Ising network of six spins with a mode that stretches one bond and shortens another

With Pauli matrices X, Y, Z, and no cut-off on the quanta, whose energy is the unit,
H = h + a†a + gV(a + a†), g = 0.4,
h = X₁ + X₂ + X₃ + X₄ + X₅ + X₆ + Z₁Z₂ + Z₂Z₃ + Z₂Z₅ + Z₃Z₄ + Z₃Z₆ + Z₄Z₅ + Z₅Z₆,
V = −Z₁Z₂ + Z₂Z₃.
Enclose the lowest energy E.

Bounds are rounded outwards (lower ones down, upper ones up). Gaps come from the printed numbers.

h has the lowest level −8.52271. With |A|² = A†A, dropping |a + gV|² leaves h − 0.16V² ≥ −8.686, where
V² = 2 − 2Z₁Z₃.
The bound ignores the commutators
C = [h, V] = 2i(Y₁Z₂ + Z₁Y₂ − Y₂Z₃ − Z₂Y₃),
D = [V, C] = −4(X₁ + X₃) − 8X₂ + 8Z₁X₂Z₃,
C†C = 16 + 8(X₁X₂ − Y₁Y₃ − Z₁Z₃ + X₂X₃).

Eigenstates have ⟨[H, Va]⟩ = ⟨(C − V)a − gV²⟩ = 0. Adding cg times this and its adjoint turns the square into |a + g(1 − c)V − gcC|², and leaves h − g²[(1 + c²)V² − c(1 − c)D + c²C†C]. Its lowest level, a lower bound on E for any c, is at least −8.630 at c = 0.05, −8.598 at 0.1, −8.590 at 0.15, −8.604 at 0.2 and −8.640 at 0.25 (near the best of eleven values tried, 10 ms in all). For c = 0.15 the operator is
h − 0.1636V² + 0.0204D − 0.0036C†C = −0.3848 + 0.9184(X₁ + X₃) + 0.8368X₂ + X₄ + X₅ + X₆ − 0.0288(X₁X₂ − Y₁Y₃ + X₂X₃) + Z₁Z₂ + Z₂Z₃ + Z₂Z₅ + Z₃Z₄ + Z₃Z₆ + Z₄Z₅ + Z₅Z₆ + 0.356Z₁Z₃ + 0.1632Z₁X₂Z₃.

The adiabatic bound works with the coordinate q = (a + a†)/2 instead. The zero-point energy of an oscillator of frequency κ gives a†a ≥ (1 − κ²)q² − (1 − κ)/2, and what is left can be minimized at each q. The lowest level of h + 0.8qV is concave in q, so it lies above its chords, and its slope is at most 1.6 in size. At q = −1, −0.8, …, 1 it is at least −8.479, −8.47, −8.47, −8.479, −8.496, −8.523, −8.561, −8.611, −8.676, −8.758, −8.859. With κ = 0.7 the worst piece is −8.511 − 0.25q + 0.51q² − 0.15, at q ≈ 0.245, so E ≥ −8.692. A finer and wider grid gives −8.649 at κ = 0.82, and a coherent state at q = 0.1 gives E ≤ −8.530.

Ritz gives −8.5564 with 1 quantum, −8.55996 with 2 and −8.5603477 with 4. From below, E ≥ x if every 64×64 pivot Fₙ = h + n − x − (n + 1)g²VFₙ₊₁⁻¹V is positive, where a completed square shows Fₙ ≥ n/2 for large n. With that and Ritz at 15 quanta, E is in [−8.5603502, −8.5603501] (60 ms). Relative to the shift from h's level (≈ 0.0376) the gaps are 334% (square), 79% (commutator) and 236% (adiabatic).

uncertified means | h | V² | D | C†C
lowest level at c = 0 | −8.49 | 1.20 | 8.75 | 19.51
at c = 0.15 | −8.51 | 1.04 | 7.77 | 18.31
Ritz state, with ⟨a†a⟩ ≈ 0.020 | −8.49 | 0.98 | 7.41 | 18.07

As g varies, with the lower bounds on the left:
g | square | commutator (c) | adiabatic (κ) | E | coherent state
0.1 | −8.532 | −8.527 (0.15) | −8.546 (0.97) | [−8.525, −8.524] | −8.523
0.2 | −8.559 | −8.538 (0.15) | −8.573 (0.94) | [−8.532, −8.531] | −8.524
0.3 | −8.608 | −8.558 (0.15) | −8.607 (0.9) | [−8.543, −8.542] | −8.526
0.4 | −8.686 | −8.590 (0.15) | −8.649 (0.82) | [−8.561, −8.560] | −8.530
0.6 | −8.982 | −8.717 (0.15) | −8.777 (0.6) | [−8.633, −8.632] | −8.543
0.8 | −9.608 | −9.117 (0.1) | −9.223 (0.15) | [−8.916, −8.915] | −8.756